Weighted clusters for the transverse-field Ising antiferromagnet on the maple-leaf lattice, J = (1, 0.2, 1), h = 1.5

Spins 1/2 with Pauli matrices X, Y, Z sit on the infinite maple-leaf lattice (3⁴.6). Its 2D cell has six sites (A1 to A6), and A4(0,−1) is A4 shifted by (0,−1) cells. Each cell's 15 bonds form three symmetry classes:
class 1, J₁ = 1: A1–A2, A1–A5, A2–A5, A3–A4, A3–A6, A4–A6 (making triangles)
class 2, J₂ = 0.2: A1–A4(0,−1), A2–A6, A3–A5(−1,0) (making dimers)
class 3, J₃ = 1: A1–A3(1,0), A1–A6(0,−1), A2–A3, A2–A4(0,−1), A4–A5(−1,0), A5–A6 (making hexagons)
H = Σ J ZᵢZⱼ − h Σ Xᵢ counts each bond once, with h = 1.5. Bound the ground-state energy per site, e.

Bounds are rounded outwards (lower ones down, upper ones up), and a tiny safety margin can shift even round values. Unless stated otherwise, gaps and percentages come from the printed numbers.

Let z₁, z₂, z₃ be the means of ⟨ZZ⟩ over each class and x that of ⟨X⟩ over the sites. Then e = z₁ + 0.1 z₂ + z₃ − 1.5 x. A site's X term anticommutes with its half of its bonds, of norm 2.1. Their squares add, so e ≥ −√(1.5² + 2.1²) ≥ −2.5807.

Any state bounds e from above. These repeat a unit along the given cell vectors, perhaps with commuting or disjoint gates on top, so that interval arithmetic can evaluate them on the infinite lattice.
optimized unit | repeated by | e ≤
18 unentangled spins | (1,2) (1,−1) | −1.7625
twelve spins with 30 commuting gates exp(−iθSᶻSᶻ), one a bond, in local axes | (1,2) (1,0) | −1.7896
one 16-site and one 8-site cluster | (2,0) (1,2) | −1.7878
one 16-site and one 8-site cluster joined by six 4-site gates | (2,0) (1,2) | −1.8070

For Anderson's cluster bound, spread one cell's total couplings, 6 for z₁, 0.6 for z₂, 6 for z₃ and −9 for x, over the matching terms in a cluster, to make an operator W. Averaged over its symmetry copies, ⟨W⟩ = 6e in the ground state, so e ≥ λ/6 for its lowest eigenvalue λ. The weights can be tuned, and other terms added with weights that cancel over equivalent places, since neither changes that average. These are six of 47 clusters tried with tuned weights, each the best trade-off of bound and simplicity in its size range, except II, picked as a weaker contrast:
I, A1 with four of its five neighbours: A1, A3(1,0), A5, A2, A6(0,−1)
II, a class-1 triangle with three of its six neighbours: A1, A2, A5, A6, A3(1,0), A4(0,−1)
III, A1 with its five neighbours and one further site: A1, A3(1,0), A5, A2, A4(0,−1), A6(0,−1), A5(0,−1)
IV, a class-1 triangle with its six neighbours: A1, A2, A5, A6, A3(1,0), A4(0,−1), A3, A4(1,0), A6(0,−1)
V, A1 with its five neighbours and five further sites: A1, A3(1,0), A5, A2, A4(0,−1), A6(0,−1), A4(1,0), A6(1,0), A2(1,0), A6, A3
VI, a class-1 triangle with its six neighbours and three further sites: A1, A2, A5, A6, A3(1,0), A4(0,−1), A3, A4(1,0), A6(0,−1), A4, A3(0,−1), A6(1,0)

The table has certified lower bounds on e, with the number of free weights in brackets. The gap is from a row's best bound to the best trial state's energy, relative to that energy's magnitude, 1.8070.
cluster | sites | bonds by class | equal weights | tuned weights | added pair terms | added three-site terms | gap | seconds
I | 5 | 3+1+2 | −2.0637 | −1.9239 (7) | −1.9109 (13) | −1.9075 (17) | 5.6% | 0.1
II | 6 | 3+3+3 | −1.9920 | −1.9614 (1) | none free | none free | 8.5% | <0.1
III | 7 | 4+2+4 | −2.0409 | −1.8996 (13) | −1.8815 (36) | −1.8783 (96) | 3.9% | 1
IV | 9 | 6+3+6 | −1.9835 | −1.8877 (4) | −1.8863 (8) | −1.8857 (22) | 4.4% | 2
V | 11 | 8+4+7 | −1.9634 | −1.8726 (26) | −1.8632 (118) | not run | 3.1% | 33
VI | 12 | 12+3+6 | −1.9680 | −1.8738 (7) | −1.8712 (21) | not run | 3.6% | 10
On V, tuned weights close 58% of the gap from −1.9634 and added pair terms 6.0%. The 5 sites of I beat the 6 of II by 0.0539.

Number the sites of VI from 1 to 12. Each row's terms share its weight evenly.
for | terms | equal weight | mean in a ground state of that W | tuned weight
z₁ | 1–2, 1–3, 2–3 | 1.5 | −0.274 | 4.11
z₁ | 4–7, 5–8, 6–9 | 1.5 | −0.271 | 0.81
z₁ | 4–10, 5–12, 6–11 | 1.5 | −0.211 | 0.53
z₁ | 7–10, 8–12, 9–11 | 1.5 | −0.216 | 0.55
z₂ | 1–6, 2–4, 3–5 | 0.6 | 0.221 | 0.6
z₃ | 1–5, 2–6, 3–4 | 3 | −0.665 | 2.99
z₃ | 1–9, 2–7, 3–8 | 3 | −0.667 | 3.01
x | 1, 2, 3 | −2.25 | 0.569 | −5.93
x | 4, 5, 6 | −2.25 | 0.701 | −1.43
x | 7, 8, 9 | −2.25 | 0.688 | −1.62
x | 10, 11, 12 | −2.25 | 0.923 | −0.02
Equal weights let x be 0.569 on site 1 but 0.923 on the equivalent site 10. Tuning gives these two terms the weights −2.0 and −0.0067, and both means become 0.725 in a mixture of the tuned W's lowest states. With these rounded weights, interval Cholesky factorization proves W ≥ −11.2426, so e ≥ −1.8738.

That optimum still tells apart operators that the lattice makes equivalent. Added terms equalize the sets (a), (b) and (c) in turn, each the best of up to four tried, using five of the 14 further free weights.
set | added terms | mean just before its turn | weight
(a) | Z₁Z₄, Z₂Z₅, Z₃Z₆ | 0.237 | 0.42
(a) | Z₁Z₁₁, Z₂Z₁₀, Z₃Z₁₂ | 0.209 | −0.42
(b) | Y₁Y₂, Y₁Y₃, Y₂Y₃ | 0.135 | 0.4
(b) | Y₅Y₈, Y₆Y₉, Y₄Y₇ | 0.119 | −0.41
(b) | Y₅Y₁₂, Y₄Y₁₀, Y₆Y₁₁ | 0.159 | 0.04
(b) | Y₇Y₁₀, Y₈Y₁₂, Y₉Y₁₁ | 0.128 | −0.03
(c) | Z₁Z₇, Z₂Z₈, Z₃Z₉ | 0.192 | 0.38
(c) | Z₁Z₁₂, Z₂Z₁₁, Z₃Z₁₀ | 0.163 | −0.38
The eleven earlier weights are now 5.62, 0.01, 0.2, 0.17, 0.6, 2.99, 3.01, −6.56, −1.08, −1.32, −0.04. With this rounding, W ≥ −11.2306, so e ≥ −1.8718, a gain of 0.002. With unrounded weights, the three steps bring 24%, 30% and 45% of the gain (99% in all, owing to rounding). The table's −1.8712 comes from a separate certificate, with all 21 free weights tuned to seven decimals.

The best lower bound is the table's entry for V with added pair terms, whose certificate isn't printed. So −1.8632 ≤ e ≤ −1.8070, which is 0.0445 to 0.1007 below the unentangled state's −1.7625. Diagonalizing 12 sites with periods (1,2) (1,0) gives an uncertified −1.8064, which the upper bound rules out for the infinite lattice.
uncertified mean | optimum of cluster V | best trial state | difference × coefficient in e
z₁ | −0.2625 | −0.2524 | 0.0101
z₂ | 0.1851 | 0.1822 | −0.0003
z₃ | −0.5384 | −0.5196 | 0.0188
x | 0.7205 | 0.7022 | 0.0275
The last column adds up to 0.0561, which differs from cluster V's gap of 0.0562 owing to rounding.

Retuning cluster V, without added terms, at other values of h gives these bounds, beside its uncertified means:
h | e ≥ | z₁ | z₂ | z₃ | x
0 | −1.3001 | −0.33 | 0.33 | −1.00 | 0.00
0.5 | −1.3600 | −0.33 | 0.32 | −0.94 | 0.25
1 | −1.5567 | −0.31 | 0.27 | −0.75 | 0.53
2 | −2.2678 | −0.21 | 0.12 | −0.38 | 0.84
2.5 | −2.7073 | −0.17 | 0.07 | −0.28 | 0.91
3.5 | −3.6436 | −0.13 | 0.03 | −0.17 | 0.96
Used as a trial state at another h, the original ground state has energy e + (−x)(h − 1.5), which can't be below that row's bound. Since e ≤ −1.8070, h = 2.5 gives x ≤ (−2.7073 + 1.8070)/(−1) ≤ 0.901 and h = 1 gives x ≥ (−1.5567 + 1.8070)/0.5 ≥ 0.500.